9 repelling beads joined by 12 springs

Classical beads a to i move in three dimensions. Each of the springs ab, bc, bf, bi, cd, cg, ch, de, df, di, fg, fh has the energy r²/2, and each of the 36 pairs of beads adds 1/r, r being their distance. Springs can cross. Enclose the lowest energy E₀.

Bounds are rounded outwards (lower ones down, upper ones up), the best c down, and energies in other dimensions up. Unless stated otherwise, gaps come from the printed bounds, and shares of the gap are rounded so that they add up.

For any w > 0, 1/r ≥ m(w) − wr²/2 with m = (3/2)w^(1/3), and equality at w = 1/r³. Giving each pair a weight w leaves Σ m(w) plus a quadratic form in the positions, with the matrix Ω = L − L(w), where L is the springs' graph Laplacian and L(w) that of the weights. So Ω ⪰ 0 proves E₀ ≥ Σ m(w).

Equal weights. The degrees are 1, 4, 4, 4, 1, 4, 2, 2, 2, and det(λ − L) = λ(λ − 2)(λ − 4)(λ² − 5λ + 3)(λ⁴ − 13λ³ + 53λ² − 78λ + 36). Its lowest nonzero root, 0.6972, must cover the eigenvalue 9w of L(w), so w = 0.07746 (rounded down) and E₀ ≥ 23.01.

Paths. There are 12, 15, 8, 1 pairs at graph distances D = 1, 2, 3, 4. Try w = c/D³. By Cauchy–Schwarz a pair's r² is at most D times the sum of r² along a shortest path, so it loads each spring there by c/D², shared equally among such paths. The loads, divided by c, are
ab de: 1 + 3/4 + 3/9 + 1/16 = 2.1458
bc bf cd df: 1 + (37/12)/4 + (13/6)/9 + (1/3)/16 = 2.0324
bi di: 1 + (7/3)/4 + (5/3)/9 + (1/3)/16 = 1.7894
cg ch fg fh: 1 + (7/4)/4 + (3/2)/9 = 1.6042
Loads up to 1 keep Ω ⪰ 0, so c ≈ 0.4660. The unrounded c gives m ≈ 1.1629, 0.5815, 0.3876, 0.2907 and E₀ ≥ 26.06. Testing Ω directly allows c = 0.5635, for 27.77.

Free weights. E is convex in the Gram matrix of the beads, so its minimum in 8 dimensions is easy to find, and its unrounded distances give the best w, here rounded down.
pairs | D | r | w | m | r in 3D
ab de | 1 | 1.354 | 0.403 | 1.1080 | 1.36
bc bf cd df | 1 | 1.352 | 0.404 | 1.1089 | 1.36
bi di | 1 | 1.245 | 0.517 | 1.2039 | 1.23
cg ch fg fh | 1 | 1.211 | 0.563 | 1.2386 | 1.21
ac af ce ef | 2 | 2.581 | 0.0581 | 0.5810 | 2.60
ai ei | 2 | 2.168 | 0.0981 | 0.6918 | 2.11
bd | 2 | 1.694 | 0.205 | 0.8845 | 1.64
bg bh dg dh | 2 | 2.041 | 0.117 | 0.7336 | 1.80–2.36
cf | 2 | 1.035 | 0.901 | 1.4488 | 1.03
ci fi | 2 | 1.903 | 0.145 | 0.7880 | 1.94
gh | 2 | 1.565 | 0.26 | 0.9574 | 1.41
ad be | 3 | 3.003 | 0.0369 | 0.4994 | 2.95
ag ah eg eh | 3 | 3.115 | 0.033 | 0.4811 | 2.69–3.62
gi hi | 3 | 2.712 | 0.0501 | 0.5530 | 2.80
ae | 4 | 4.240 | 0.0131 | 0.3536 | 4.16
Ω has the diagonal 0.267, 1.796, 0.904, 1.796, 0.267, 0.904, 0.264, 0.264, 0.38, and exact elimination finds only the positive pivots 0.267, 0.460, 0.419, 1.38, 0.002, 0.006, 0.002, 0.002. So E₀ ≥ 29.90. Weights of 14 digits (<0.01 s) give 29.91, and with the best of 150 descents in 3D,
29.91 ≤ E₀ ≤ 30.04.

Relative to the upper bound, the gap is 23% with equal weights, 13% with paths, 7.6% with the best c and 0.43% with free weights. The relaxed optimum spans 4 dimensions (numerically), with Σx² = 10.4, 7.35, 1.22, 0.536 along its principal axes. The trial has Σx² = 11.0, 8.27, 0.529. Of the gap, from unrounded values, 1.2% is the quadratic form Ω, and the tangents lose 98.8%, led by the rows of bg (48.3%), ag (37.6%) and gh (8.6%). The best energies found in 1D (38.26) and in 2D (30.50) obey the same bound.